A one-dimensional cluster ABCD with contact forces

The real line holds one particle A of mass 1, one particle B of mass 3, one particle C of mass 9 and one particle D of mass 1. H = Σpᵢ²/2mᵢ + Σgᵢⱼδ(xᵢ − xⱼ) over six pairs (ħ = 1), where g(AB) = −2, g(AC) = −2, g(AD) = −1, g(BC) = −2, g(BD) = −3 and g(CD) = −3. Is ABCD stable, and where is the bottom E of its spectrum?

Decimal bounds, including those on the margin of stability, are rounded outwards (lower ones down, upper ones up). Percentages come from the printed bounds.

A pair of reduced mass μ has the cusp exp(−κ|x|), with κ = −μg: κ(AB) = 2 × 3/4 = 3/2, κ(AC) = 2 × 9/10 = 9/5, κ(AD) = 1 × 1/2 = 1/2, κ(BC) = 2 × 9/4 = 9/2, κ(BD) = 3 × 3/4 = 9/4 and κ(CD) = 3 × 9/10 = 27/10. So AB is bound at −½ × 3/2 × 2 = −3/2, AC is bound at −½ × 9/5 × 2 = −9/5, AD is bound at −½ × 1/2 × 1 = −1/4, BC is bound at −½ × 9/2 × 2 = −9/2, BD is bound at −½ × 9/4 × 3 = −27/8 and CD is bound at −½ × 27/10 × 3 = −81/20.

Hall–Post: the internal kinetic energy is the sum of the pairs' relative ones with weights (mᵢ + mⱼ)/14, and each weight divides that pair's energy. That gives E ≥ −(3/2)/(2/7) − (9/5)/(5/7) − (1/4)/(1/7) − (9/2)/(6/7) − (27/8)/(2/7) − (81/20)/(5/7) = −12901/400 = −32.2525.

Barta: E is at least the least Hψ/ψ of any positive ψ. The product ψ of the six cusps cancels every δ, and decays in each gap at the rate a = Σκ of the pairs spanning it. With vᵢ = −∂ᵢ ln ψ/mᵢ, the twelve orderings up to reflection have
ordering | a | v | Hψ/ψ = −Σ½mv² | probability, rounded to sum to 1
ABCD | 19/5, 181/20, 109/20 | −19/5, −7/4, 2/5, 109/20 | −5477/200 | 0.1423
ABDC | 19/5, 181/20, 9 | −19/5, −7/4, 1/20, 1 | −3263/200 | 0.0862
ACBD | 19/5, 46/5, 109/20 | −19/5, −3/5, 5/4, 109/20 | −5207/200 | 0.1400
ACDB | 19/5, 46/5, 33/4 | −19/5, −3/5, 19/20, 11/4 | −4127/200 | 0.0925
ADBC | 19/5, 33/4, 9 | −19/5, −89/20, −1/4, 1 | −4343/200 | 0.0946
ADCB | 19/5, 33/4, 33/4 | −19/5, −89/20, 0, 11/4 | −5693/200 | 0.1031
BACD | 33/4, 181/20, 109/20 | −11/4, −4/5, 2/5, 109/20 | −5447/200 | 0.0656
BADC | 33/4, 181/20, 9 | −11/4, −4/5, 1/20, 1 | −3233/200 | 0.0397
BCAD | 33/4, 33/4, 109/20 | −11/4, 0, 14/5, 109/20 | −6023/200 | 0.0719
BDAC | 33/4, 46/5, 9 | −11/4, −19/20, 1/5, 1 | −3263/200 | 0.0391
CABD | 9, 46/5, 109/20 | −1, −1/5, 5/4, 109/20 | −4343/200 | 0.0591
CBAD | 9, 33/4, 109/20 | −1, 1/4, 14/5, 109/20 | −4673/200 | 0.0659
The least value, in BCAD, proves E ≥ −6023/200 = −30.1150. The probabilities go as 1/Πa, and averaging with their unrounded values gives E ≤ −23.9013.

The v need not be a gradient. Squaring ∂ᵢ + mᵢvᵢ proves E ≥ −max Σ½mv² whenever the separation speeds of two neighbours, before and after their exchange, add up to at least −2g: 4 for AB, 4 for AC, 2 for AD, 4 for BC, 6 for BD and 6 for CD. The optimum rounds to this, with v reversed and negated in mirror images.
ordering | v | Σ½mv²
ABCD | −3.81, −1.69, 0.44, 4.86 | 24.2232
ABDC | −4.27, −2.28, −0.31, 1.27 | 24.22015
ACBD | −3.52, −0.62, 1.25, 5.29 | 24.2608
ACDB | −3.63, −0.75, 1.14, 3.1 | 24.1845
ADBC | −4.04, −4.5, −0.47, 1.11 | 24.1616
ADCB | −3.71, −4.07, 0.04, 2.46 | 24.2491
BACD | −2.78, −0.9, 0.51, 4.71 | 24.2601
BADC | −3.25, −1.24, −0.52, 1.28 | 24.12055
BCAD | −2.42, −0.02, 2.57, 4.93 | 24.2413
BDAC | −3.34, −1.17, 0.11, 1.23 | 24.23195
CABD | −1.13, −0.03, 1.59, 5.42 | 24.22685
CBAD | −1.09, 0.51, 2.89, 5.35 | 24.2239
In ABCD, for instance, AB has 2.12 + 1.88 = 4 with BACD, BC has 2.13 + 1.87 = 4 with ACBD and CD has 4.42 + 1.58 = 6 with ABDC. Hence E ≥ −24.2608.

For an upper bound, let the rate in a gap depend freely on the two groups that it separates: a = 3.8 for A–BCD, 8.4 for B–ACD, 9.8 for C–ABD, 5.2 for D–ABC, 9.4 for AB–CD, 9.5 for AC–BD and 8 for AD–BC.
ordering | probability, rounded to sum to 1 | v | Σ½mv² | contacts Σga
ABCD | 0.1474 | −3.8, −28/15, 7/15, 5.2 | 26.95 | −7.6 − 18.8 − 15.6 = −42
ABDC | 0.0782 | −3.8, −28/15, −0.4, 49/45 | 17.86 | −7.6 − 28.2 − 29.4 = −65.2
ACBD | 0.1458 | −3.8, −19/30, 43/30, 5.2 | 25.63 | −7.6 − 19 − 15.6 = −42.2
ACDB | 0.0903 | −3.8, −19/30, 1.1, 2.8 | 21.39 | −7.6 − 28.5 − 25.2 = −61.3
ADBC | 0.0919 | −3.8, −4.2, −0.6, 49/45 | 21.92 | −3.8 − 24 − 19.6 = −47.4
ADCB | 0.1072 | −3.8, −4.2, −2/45, 2.8 | 27.81 | −3.8 − 24 − 16.8 = −44.6
BACD | 0.0667 | −2.8, −1, 7/15, 5.2 | 26.76 | −16.8 − 18.8 − 15.6 = −51.2
BADC | 0.0354 | −2.8, −1, −0.4, 49/45 | 17.68 | −16.8 − 9.4 − 29.4 = −55.6
BCAD | 0.0783 | −2.8, 2/45, 2.8, 5.2 | 29.21 | −16.8 − 16 − 5.2 = −38
BDAC | 0.0350 | −2.8, −1.1, −0.3, 49/45 | 17.75 | −25.2 − 9.5 − 19.6 = −54.3
CABD | 0.0566 | −49/45, 0.3, 43/30, 5.2 | 21.98 | −19.6 − 19 − 15.6 = −54.2
CBAD | 0.0672 | −49/45, 0.6, 2.8, 5.2 | 23.32 | −19.6 − 16 − 5.2 = −40.8
The unrounded entries give E ≤ −24.0204, and sums of 3, 8 and 24 such functions give −24.0485, −24.0812 and −24.0993 (0.81 s).

Against E ≤ −24.0993, relative gaps are 34% for Hall–Post, 25% for Barta and 0.52% for the unrounded v, whose bound is −24.2248 (20 ms). Uncertified, the optimum's multipliers (and the trial state) give probability 0.156 (0.150) to ABCD, 0.153 (0.147) to ACBD and 0.117 (0.111) to ADCB, the trial state's three likeliest orderings, while ⟨δ⟩ is 2.83 (2.81) for AB, 3.02 (3.03) for AC, 2.20 (2.17) for AD, 5.77 (5.84) for BC, 3.67 (3.60) for BD and 4.00 (3.96) for CD.

The same bound on the fragments gives thresholds of at least −16.3599 for A + BCD, at least −10.1129 for D + ABC, at least −7.1447 for B + ACD, at least −6.0570 for C + ABD, −111/20 for AB + CD, −207/40 for AC + BD and −19/4 for AD + BC. So ABCD is stable, by at least 7.7394, or about 32% of |E|.